Sums of squares for the gap of a 4-state chain with a matrix-product ground state

On an infinite chain with the states |0⟩, |1⟩, |2⟩, |3⟩, Ω has amplitudes ⋯A(s₁)A(s₂)⋯, where
A(0) = [[1,1], [1,2]]
A(1) = [[0,1], [0,1]]
A(2) = [[2,0], [1,0]]
A(3) = [[0,1], [2,2]]
In H = Σhᵢ, each h projects 2 adjacent sites on the kernel of their density matrix in Ω. Bound the bulk gap Δ.

All bounds are rounded outwards (lower ones down, upper ones up). The percentage width comes from the printed bounds, as does the percentage after “at least”, which is rounded down.

The entries of A(s₁)A(s₂) give the 2-site states that occur in Ω:
(1,1): 2|00⟩ + 3|02⟩ + 2|03⟩ + |10⟩ + |12⟩ + 2|13⟩ + 2|20⟩ + 4|22⟩ + |30⟩ + |32⟩ + 2|33⟩
(1,2): 3|00⟩ + 2|01⟩ + 3|03⟩ + 2|10⟩ + |11⟩ + 2|13⟩ + 2|20⟩ + 2|21⟩ + 2|23⟩ + 2|30⟩ + |31⟩ + 2|33⟩
(2,1): 3|00⟩ + 4|02⟩ + 4|03⟩ + |10⟩ + |12⟩ + 2|13⟩ + |20⟩ + 2|22⟩ + 4|30⟩ + 6|32⟩ + 4|33⟩
(2,2): 5|00⟩ + 3|01⟩ + 5|03⟩ + 2|10⟩ + |11⟩ + 2|13⟩ + |20⟩ + |21⟩ + |23⟩ + 6|30⟩ + 4|31⟩ + 6|33⟩
They span 4 of 16 dimensions. Products of length 1 span all 2×2 matrices and 2 sites have exactly 4 zero-energy states. So on any longer stretch those differ only by their end indices, and Ω is the infinite chain's only one. The range of h is the orthogonal complement, spanned by these vectors:
|21⟩ − |23⟩
|10⟩ + |12⟩ − |13⟩
|01⟩ − |03⟩ − |31⟩ + |33⟩
|00⟩ − |02⟩ + |12⟩ − |21⟩ − |31⟩
|00⟩ + |03⟩ − |10⟩ − |13⟩ − |30⟩
|00⟩ − |03⟩ + |12⟩ + |30⟩ − |33⟩
|01⟩ + |03⟩ − |11⟩ − |21⟩ − |33⟩
|12⟩ − |20⟩ + |21⟩ − |30⟩ + |33⟩
|01⟩ + |02⟩ − |03⟩ + |10⟩ + |11⟩ − |20⟩
|02⟩ + |03⟩ − |21⟩ − |22⟩ − |31⟩ − |32⟩
|12⟩ + |20⟩ − |22⟩ − |23⟩ − |30⟩ + |33⟩
|01⟩ + |03⟩ − |10⟩ + |11⟩ + |12⟩ − |21⟩ − |33⟩

The transfer map E(X) = ΣA(s)XA(s)ᵀ is [[5,1,1,3], [3,2,3,5], [3,3,2,5], [6,6,6,9]] on X₁₁,X₁₂,X₂₁,X₂₂. From (x + 1)²(x − 3)(x − 17) = 0 its top eigenvalue is λ = 17, with left eigenvector L = [[18,13], [13,23]] and right R = [[2,3], [3,6]]. The next in modulus is 3, so the correlation length is 0.577.

One site has density matrix [[1724,819,637,1779], [819,402,294,834], [637,294,294,637], [1779,834,637,1864]]/4284. A single mode Σₓe^(ikx)(Oₓ − ⟨O⟩)Ω is orthogonal to Ω, so Δ is at most its energy f/S, where f and S are the Fourier sums over all x of ⟨O₀†HOₓ⟩ and of the connected Cₓ = ⟨O₀†Oₓ⟩. Cₓ and S come from unrounded values. The 9 best distinct bounds from the |s⟩⟨t|, with k the best multiple of π/2 or π/3 for each O:
O | ⟨O⟩ | C₀, C₁, C₂ | f | k | S | Δ ≤
|1⟩⟨1| | 67/714 | 0.0850, −0.00329, −0.0000387 | 0.137 − 0.00852 cos k | π | 0.0916 | 1.59
|2⟩⟨0| | 91/612 | 0.380, 0.00144, 0.000608 | 0.287 + 0.0264 cos k | π | 0.379 | 0.688
|2⟩⟨1| | 7/102 | 0.0891, −7/10404, −0.000198 | 0.0677 + 0.00774 cos k | π | 0.0901 | 0.666
|2⟩⟨2| | 7/102 | 0.0639, 7/612, 0.00170 | 0.04333 + 0.008626 cos k | 0 | 0.09097 | 0.572
|2⟩⟨3| | 91/612 | 0.413, −0.00798, 0.000370 | 0.322 + 0.0166 cos k | π | 0.430 | 0.711
|3⟩⟨0| | 0.415 | 0.230, 0.00536, 0.000678 | 0.3230 + 0.008922 cos k | 0 | 0.2424 | 1.37
|3⟩⟨1| | 139/714 | 0.0559, 0.00535, −0.0000262 | 0.0791 + 0.0126 cos k | 0 | 0.0667 | 1.38
|3⟩⟨2| | 91/612 | 0.0465, −0.00798, 0.000370 | 0.0591 − 0.0127 cos k | π | 0.0633 | 1.14
|3⟩⟨3| | 0.435 | 0.246, 0.00116, 0.000951 | 0.346 − 0.00687 cos k | 0 | 0.250 | 1.36
Optimizing a plane wave of one tensor B that replaces the A's on 1, 2, 3, 4 sites (12, 48, 192, 768 parameters, 6 s) gives Δ ≤ 0.360, 0.347, 0.345, 0.345 at k = 0.

Lower bounds. Let εₘ be the least nonzero level of m consecutive terms with open ends. Terms more than 1 apart commute, so their products are ≥ 0, and ‖h‖ ≤ 1. Squaring the block and adding its translates, as Knabe did, then gives Δ ≥ (mεₘ − 1)/(m − 1), which no length below makes positive. More flexibly, a semidefinite program makes Σᵢⱼhᵢhⱼ/(m − |i − j|) − γΣhᵢ/m + Y⊗1 − 1⊗Y ≥ 0 on the block, where Y acts on the excited states of m − 1 terms, within each class of strings that they connect. Over all translates Y cancels and only distant products are missing, so H² ≥ γH and Δ ≥ γ.
m | largest matrix | εₘ ≥ | unknowns in Y | γ | seconds
2 | 64 | 0.2354 | 78 | 0.131 | 0.09
3 | 256 | 0.2078 | 1830 | 0.284 | 6

What mattered at m = 3. Each version of that inequality is limited by a worst block state (uncertified), whose products at distance 0, 1, … add up to about the best γ, in units of its energy. With Y = 0 it has 28, 51, 21% of its energy on successive terms, whereas Y forces equal shares.
version | products by distance | γ
Y = 0 | 1.000, −1.192, 0.015 | none
no products beyond distance 1 | 1.000, −0.842 | 0.158
full | 1.000, −0.773, 0.058 | 0.284

So 0.284 ≤ Δ ≤ 0.345, a width of 18% of the upper bound. The level ε₃ ≤ 0.2079, with 27, 51, 22% of its energy on successive terms, lies at least 26% below Δ: the ends put it inside the bulk gap. A ring of 7 sites has gap 0.342 (uncertified).